Free energy of the Ising antiferromagnet on the kagome lattice

The infinite kagome lattice has sites A, B and C in each cell (x,y). The bonds are A–B, A–B(−1,0), A–C, A–C(0,−1), B–C, B–C(1,−1) and their translates, where a bare letter means cell 0. Each site has a spin + or −, and δᵢⱼ is 1 for equal spins and 0 otherwise. The Boltzmann weight has a factor (2/3)^δᵢⱼ for each bond. Up to a shift of the energy's zero, that is H = −ΣJσᵢσⱼ with βJ = −0.203. Z sums these weights on a box of N sites with free boundaries. Bound p = lim (ln Z)/N, which is −βf per site.

Bounds are rounded outwards (lower ones down, upper ones up). Gaps and percentages come from the printed numbers.

The best product state found is uniform. By Gibbs–Bogoliubov, p is at least any state's entropy plus its mean log weight, here ln 2 + ln(2/3), so p ≥ 0.2876.

Order the sites by y, then x, then letter, and write the weight as a product of one factor W per site, which depends on that site and on a few earlier ones, its shield. Summing over the last site turns its W into a number R(shield), and so on backwards, so each site multiplies Z by between min R and max R. Moving a positive factor from some sites in one W to their translates in another leaves p unchanged, and can make R more even. Each site is numbered 0, and its shield 1, 2, … is the first k of its list.
A: B(−1,0), C(0,−1), C(1,−1), C(−1,0), C(2,−1), C(−2,0), C(3,−1), C(−3,0), C(4,−1)
B: A, C(1,−1), C(2,−1), C(−1,0), C(3,−1), C(−2,0), C(4,−1), C(−3,0), C(5,−1)
C: B, A, C(−1,0), C(2,−1), C(−2,0), C(1,−1), C(3,−1), C(−3,0), C(4,−1)
Shield states are listed up to reversing all spins.

With nothing moved, only the sites that interact with site 0 matter.
A: W = (2/3)^(δ₀₁ + δ₀₂), so R(++) = 4/9 + 1 = 13/9, R(+−) = 2×2/3 = 4/3.
B: W = (2/3)^(δ₀₁ + δ₀₂), so R(++) = 4/9 + 1 = 13/9, R(+−) = 2×2/3 = 4/3.
C: W = (2/3)^(δ₀₁ + δ₀₂), so R(++) = 4/9 + 1 = 13/9, R(+−) = 2×2/3 = 4/3.
Hence 4/3 × 4/3 × 4/3 ≤ e^(3p) ≤ 13/9 × 13/9 × 13/9, and 0.287 ≤ p ≤ 0.368.

At k = 2, move factors from 1,2 of A to 0,2 of B and 1,2 of C to 0,1 of B.
A: W = (2/3)^(δ₀₁ + δ₀₂) · (12/13)^δ₁₂, and R = 16/39 + 12/13 = 4/3 always.
B: W = (2/3)^(δ₀₁ + δ₀₂) · (13/12)^(δ₀₁ + δ₀₂), so R(++) = 169/324 + 1 = 493/324, R(+−) = 2×13/18 = 13/9.
C: W = (2/3)^(δ₀₁ + δ₀₂) · (12/13)^δ₁₂, and R = 16/39 + 12/13 = 4/3 always.
Hence 4/3 × 13/9 × 4/3 ≤ e^(3p) ≤ 4/3 × 493/324 × 4/3, and 0.314 ≤ p ≤ 0.332.

At k = 3, move factors from 1,2 of A to 0,2 of B; 1,3 of A to 0,3 of B; 2,3 of A to 3,0 of C; 1,2 of B to 0,3 of A and 1,2 of C to 0,1 of B.
A: W = (2/3)^(δ₀₁ + δ₀₂) · (12/13)^δ₁₂ · (101/100)^(δ₁₃ + δ₂₃) · (41/39)^δ₀₃, so R(+++) = 0.4400 + 0.9416 = 1.3816, R(++−) = 0.4103 + 0.9704 = 1.3807, R(+−+) = R(+−−) = 0.7079 + 0.6733 = 1.3812.
B: W = (2/3)^(δ₀₁ + δ₀₂) · (13/12)^δ₀₂ · (100/101)^δ₀₃ · (39/41)^δ₁₂ · (38/35)^δ₀₁, so R(+++) = 0.4923 + 0.9512 = 1.4435, R(++−) = 0.4973 + 0.9418 = 1.4391, R(+−+) = 0.71664 + 0.72222 ≈ 1.4389, R(+−−) = 0.7238 + 0.7151 = 1.4389.
C: W = (2/3)^(δ₀₁ + δ₀₂) · (100/101)^δ₀₃ · (35/38)^δ₁₂, so R(+++) = 0.4053 + 0.9211 = 1.3264, R(++−) = 0.4094 + 0.9119 = 1.3213, R(+−+) = R(+−−) = 0.66007 + 0.66667 ≈ 1.3267.
Hence, rounding outwards, 1.3806 × 1.4388 × 1.3212 ≤ e^(3p) ≤ 1.3816 × 1.4436 × 1.3268, and 0.3216 ≤ p ≤ 0.3244.

Next, arbitrary moved factors are optimized for each side separately, the lower one by a local search. The upper bound is then the Markov entropy decomposition, which replaces the entropy per site by that of a site given its shield. Gaps are relative to Δ = p − 0.2877, the gain over uniformly random states, which is 0.0355 at the midpoint of the best bounds.
k | shield states | p ≥ | p ≤ | gap/Δ | time
2 | 6 | 0.314 | 0.332 | 51% | 0.08 s
3 | 12 | 0.32269 | 0.32358 | 2.5% | 0.1 s
4 | 24 | 0.32285 | 0.32343 | 1.6% | 0.1 s
5 | 48 | 0.32309 | 0.32320 | 0.31% | 0.1 s
7 | 192 | 0.3231538 | 0.3231566 | 0.0079% | 0.2 s
9 | 768 | 0.323155122 | 0.323155210 | 0.00025% | 0.6 s

Adding C(1,−1) for A, C(2,−1) for B and C(−1,0) for C at k = 3 divides the gap by 20, while adding C(−1,0) for A, C(−1,0) for B and C(2,−1) for C at k = 4 removes 35% of it. The Bethe approximation, 0.3285, lies 15% of Δ above the best upper bound. At k = 7, the upper bound is 0.368 with nothing moved, no better with one-site factors, 0.3231571 with pairs, no better with triples and 0.3231566 with four-site factors, as with all factors.

The local distribution that attains the k = 9 upper bound has, uncertified, ⟨δᵢⱼ⟩ = 0.419, against 0.500 in the product state. With the weight (2/3)^(δᵢⱼ) changed to w^(δᵢⱼ), w = 1000/1503 gives p ≤ 0.321480197 and w = 167/250 gives p ≤ 0.324831421. As p is convex in ln w, with slope 2⟨δᵢⱼ⟩, chords to p ≥ 0.323155122 prove 0.41914 ≤ ⟨δᵢⱼ⟩ ≤ 0.41950, averaged over bonds. For the entropy s = p − 2⟨δᵢⱼ⟩ ln(2/3) that means 0.66304 ≤ s ≤ 0.66335, out of ln 2 = 0.693.